Ground-state bootstrap of an anharmonic well in a magnetic field

A spinless particle of unit mass and charge moves in ℝ², with ħ = 1, in a uniform field B = 2 across the plane. H = ½(p − A)² + V, with A = ½B(−y, x) and
  V = −(x² + y²) + 0.5(x² + y²)² − 0.25x²y² + 0.25x.
Bound the ground energy E₀ on both sides.

Bounds, including those on V and trial energies, are rounded outwards (lower ones down, upper ones up). Widths, growth factors and percentages come from the printed numbers, and keep two significant digits.

Expanded,
  H = 0.5p_x² + 0.5p_y² − xp_y + yp_x + 0.5x⁴ + 0.75x²y² + 0.5y⁴ − 0.5x² − 0.5y² + 0.25x.
Means are averaged over the symmetry y → −y with complex conjugation. The equations of motion are
  i[H, x] = p_x + y
  i[H, y] = p_y − x
  i[H, p_x] = p_y − 2x³ − 1.5xy² + x − 0.25
  i[H, p_y] = −p_x − 1.5x²y − 2y³ + y
and stationarity gives
  O = y: ⟨p_y⟩ − ⟨x⟩ = 0
  O = p_x: ⟨p_y⟩ − 2⟨x³⟩ − 1.5⟨xy²⟩ + ⟨x⟩ − 0.25 = 0
  O = xy: ⟨xp_y⟩ + ⟨yp_x⟩ − ⟨x²⟩ + ⟨y²⟩ = 0
  O = xp_x: ⟨p_x²⟩ + ⟨xp_y⟩ + ⟨yp_x⟩ − 2⟨x⁴⟩ − 1.5⟨x²y²⟩ + ⟨x²⟩ − 0.25⟨x⟩ = 0
  O = yp_y: ⟨p_y²⟩ − ⟨xp_y⟩ − ⟨yp_x⟩ − 1.5⟨x²y²⟩ − 2⟨y⁴⟩ + ⟨y²⟩ = 0
No operator lowers the ground energy, so ⟨O†[H, O]⟩ ≥ 0:
  O = x − iy: −⟨xp_y⟩ + ⟨yp_x⟩ + ⟨x²⟩ + ⟨y²⟩ + 1 ≥ 0
  O = p_x + ip_y: −⟨p_x²⟩ − ⟨p_y²⟩ + 2⟨x³p_y⟩ − 1.5⟨x²yp_x⟩ + 1.5⟨xy²p_y⟩ − 2⟨y³p_x⟩ − ⟨xp_y⟩ + ⟨yp_x⟩ + 0.25⟨p_y⟩ + 3.75⟨x²⟩ + 3.75⟨y²⟩ − 1 ≥ 0
  O = p_x − ip_y: ⟨p_x²⟩ + ⟨p_y²⟩ − 2⟨x³p_y⟩ + 1.5⟨x²yp_x⟩ − 1.5⟨xy²p_y⟩ + 2⟨y³p_x⟩ + ⟨xp_y⟩ − ⟨yp_x⟩ − 0.25⟨p_y⟩ + 3.75⟨x²⟩ + 3.75⟨y²⟩ − 1 ≥ 0
  O = p_x − ix: −⟨p_x²⟩ + ⟨xp_y⟩ − ⟨yp_x⟩ − 2⟨x⁴⟩ − 1.5⟨x²y²⟩ + 4⟨x²⟩ + 0.75⟨y²⟩ − 0.25⟨x⟩ ≥ 0
  O = p_y − iy: −⟨p_y²⟩ + ⟨xp_y⟩ − ⟨yp_x⟩ − 1.5⟨x²y²⟩ − 2⟨y⁴⟩ + 0.75⟨x²⟩ + 4⟨y²⟩ ≥ 0
Products of x and p are Weyl-ordered.

The lowest Landau level and V ≥ −0.786, which a sum of squares proves, give E₀ ≥ 0.214. With mixed moments, H equals 0.38 + v†Gv, where the positive pivots of G's Gaussian elimination show that it is a sum of squares:
  v = (p_y, ip_x, y², x², iy, x, 1), G = [0.5, −0.478, 0, 0, −0.513, −0.5, 0; −0.478, 0.5, −0.092, −0.122, 0.5, 0.49, 0.126; 0, −0.092, 0.5, 0.375, −0.021, 0, −0.516; 0, −0.122, 0.375, 0.5, −0.028, 0, −0.508; −0.513, 0.5, −0.021, −0.028, 0.532, 0.516, 0.029; −0.5, 0.49, 0, 0, 0.516, 0.516, 0.003; 0, 0.126, −0.516, −0.508, 0.029, 0.003, 0.623], pivots ≈ 0.50, 0.043, 0.30, 0.11, 0.0035, 0.0051, 0.023
So E₀ ≥ 0.38.

By themselves, squares O†O with O above weight 2 add nothing, since their leading terms can't cancel. They count in the rows that impose both ⟨O†O⟩ ≥ 0 and ⟨O†[H, O]⟩ ≥ 0. The weights are 1 for x and y and 2 for each momentum. The table has the least and greatest ⟨H⟩ that the constraints allow, for all O up to a weight, from exactly checked semidefinite duals. The width between them is relative to E₀ − min V ≈ 1.52.

constraints | free moments | lower | upper | width | seconds
squares only | 16 | 0.40 | none | — | 0.01
both, weight 2 | 13 | 0.40 | 1.04 | 0.42 | 0.04
both, weight 3 | 27 | 0.7236 | 0.85 | 0.083 | 0.1
both, weight 4 | 43 | 0.732002 | 0.7331 | 7.2×10⁻⁴ | 0.4
both, weight 5 | 70 | 0.73207510 | 0.7320791 | 2.6×10⁻⁶ | 2
both, weight 6 | 99 | 0.73207543 | 0.73207546 | 2.0×10⁻⁸ | 7

A trial state with 46 oscillator states a mode gives E₀ ≤ 0.73207544. With constraints left out at weight 4, each bound's distance from the opposite end of the best interval, [0.73207543, 0.73207544], grows by the factor in brackets:

restriction | lower | upper
momenta appear in no product | 0.643 (×1200) | 1.02 (×280)
no product of two momenta | 0.73157 (×6.9) | 0.746 (×14)
no O above weight 2 mixes variables | 0.7249 (×98) | 0.773 (×40)
⟨O†[H, O]⟩ ≥ 0 only to weight 3, stationarity kept | 0.7259 (×84) | 0.84 (×110)
⟨O†O⟩ only to weight 3 | 0.7296 (×34) | 0.777 (×44)

With ⟨H⟩ at most the trial state's energy, the constraints bound other means, beside uncertified values.

mean of | certified at weight 4 | an optimum with squares only
L = xp_y − yp_x | [0.1555, 0.1575] | 0.19
x² + y² | [0.8935, 0.8948] | 1.15
x | [−0.3867, −0.3850] | −0.16
x² − y² | [0.0904, 0.0924] | −0.082
(x² + y²)² | [1.3728, 1.3755] | 1.37

The trial states (x + iy)ᵐ exp(−(x² + y²)/4v) have energies
  m = 0: 0.25/v − v + 3.75v² ≤ 0.820 at v = 0.37
  m = 1: 0.5/v − 1 − 2v + 11.25v² ≤ 1.075 at v = 0.31
At B = 0, weight 4 and a trial state put the ground energy in [0.31136, 0.31150], so the diamagnetic shift is in [0.420575, 0.420716]. Keeping the zero-field state adds B²⟨x² + y²⟩/8 ≈ 0.5087, which is 21% above the shift's upper bound. In other fields, at weight 4:

B | E₀ | ⟨xp_y − yp_x⟩
1 | [0.4269, 0.4307] | [0.0380, 0.0444]
3 | [1.13004, 1.13065] | [0.5508, 0.5578]
4 | [1.5548, 1.5578] | [1.087, 1.103]